The second gap of the optical superlattice −2 cos 2x − 2 cos 4x − 4 cos 6x

An atom on the infinite line has H = −d²/dx² + V with V = −2 cos 2x − 2 cos 4x − 4 cos 6x, of period π, in recoil units. Bound the gap between bands 2 and 3.

Bounds are rounded outwards (lower ones down, upper ones up). Percentages, and bounds on the gap for this V, come from the printed numbers.

V is even, so by Floquet theory gap n lies between the levels aₙ and bₙ that grow out of cos nx and sin nx. Here they are a₂ and b₂, of period π. Adding the amplitudes gives V ≥ v = −8.

a₂ is the second level among 1, cos 2x, cos 4x, …, where
V × 1 = −2 cos 2x − 2 cos 4x − 4 cos 6x
V cos 2x = −1 − cos 2x − 3 cos 4x − cos 6x − 2 cos 8x
V cos 4x = −1 − 3 cos 2x − cos 6x − cos 8x − 2 cos 10x
Twice the mean of f(H − E)g, for f and g up to cos 4x, is the matrix

  [−2E, −2, −2]
  [−2, 3 − E, −3]
  [−2, −3, 16 − E]

At E = 3.21 its pivots in Gaussian elimination (exact in sign) are −6.42, 0.413 and −0.265. As two are negative, min–max gives a₂ < 3.21. On the omitted waves H − E ≥ q² + v − E, where q ≥ 6 is the wave number. So the Schur complement is at least the matrix minus Σ uuᵀ/(q² + v − E), with u each wave's column of couplings. For the lower bound take E = 3.13:

omitted | u | denominator
cos 6x | (−4, −1, −1) | 36 − 8 − 3.13 = 24.87
cos 8x | (0, −2, −1) | 64 − 8 − 3.13 = 52.87
cos 10x | (0, 0, −2) | 100 − 8 − 3.13 = 88.87

The entries that change are
(1, 1): −6.26 − 16/24.87 ≈ −6.90335
(1, 2): −2 − 4/24.87 ≈ −2.16084
(1, 3): −2 − 4/24.87 ≈ −2.16084
(2, 2): −0.13 − 1/24.87 − 4/52.87 ≈ −0.24587
(2, 3): −3 − 1/24.87 − 2/52.87 ≈ −3.07804
(3, 3): 12.87 − 1/24.87 − 1/52.87 − 4/88.87 ≈ 12.76587

The pivots become −6.90, 0.431 and 0.0439. As only one is negative, a₂ ≥ 3.13.

b₂ is the lowest level among sin 2x, sin 4x, sin 6x, …, where
V sin 2x = sin 2x + sin 4x − sin 6x − 2 sin 8x
V sin 4x = sin 2x − sin 6x − sin 8x − 2 sin 10x
V sin 6x = −sin 2x − sin 4x − sin 8x − sin 10x − 2 sin 12x
Up to sin 6x the matrix is

  [5 − E, 1, −1]
  [1, 16 − E, −1]
  [−1, −1, 36 − E]

At E = 4.89 its pivots are 0.110, 2.02 and −10.4. As one is negative, b₂ < 4.89. For the lower bound take E = 4.8:

omitted | u | denominator
sin 8x | (−2, −1, −1) | 64 − 8 − 4.8 = 51.2
sin 10x | (0, −2, −1) | 100 − 8 − 4.8 = 87.2
sin 12x | (0, 0, −2) | 144 − 8 − 4.8 = 131.2

The entries that change are
(1, 1): 0.2 − 4/51.2 ≈ 0.12188
(1, 2): 1 − 2/51.2 ≈ 0.96094
(1, 3): −1 − 2/51.2 ≈ −1.03906
(2, 2): 11.2 − 1/51.2 − 4/87.2 ≈ 11.13460
(2, 3): −1 − 1/51.2 − 2/87.2 ≈ −1.04247
(3, 3): 31.2 − 1/51.2 − 1/87.2 − 4/131.2 ≈ 31.13851

The pivots become 0.122, 3.56 and 7.91. As none is negative, b₂ ≥ 4.8.

So 1.59 ≤ b₂ − a₂ ≤ 1.76. With other numbers of waves in each sector:

waves | a₂ | b₂ | uncertainty/gap | time
2 | [2.75, 3.57] | [4.80, 4.91] | 55% | 2 ms
3 | [3.131, 3.204] | [4.809, 4.884] | 8.8% | 3 ms
4 | [3.132, 3.202] | [4.81977, 4.82000] | 4.2% | 2 ms
5 | [3.1410, 3.1424] | [4.819790, 4.819879] | 0.089% | 2 ms
6 | [3.141150, 3.141178] | [4.819794, 4.819818] | 0.0031% | 2 ms
7 | [3.141150, 3.141175] | [4.81979513, 4.81979515] | 0.0015% | 2 ms
8 | [3.14115180, 3.14115204] | [4.81979513, 4.81979515] | 1.5×10⁻⁵% | 2 ms

The gap therefore lies in [1.67864309, 1.67864335].

Perturbatively, a₂ − b₂ is about twice the amplitude for scattering from wave number −2 to 2. Keeping only forward steps:
−2 → 0 → 2: (−1)×(−1)/4 ≈ 0.250
−2 → 2: −1
Twice their sum is about −1.50, which is 0.894 times the true value.

Changing one amplitude:

amplitude of cos 6x | a₂ − b₂
4 | [−0.900, −0.899]
0 | [−1.36, −1.35]
−2 | [−1.55, −1.54]
−4 | [−1.68, −1.67]
−8 | [−1.77, −1.76]
−12 | [−1.67, −1.66]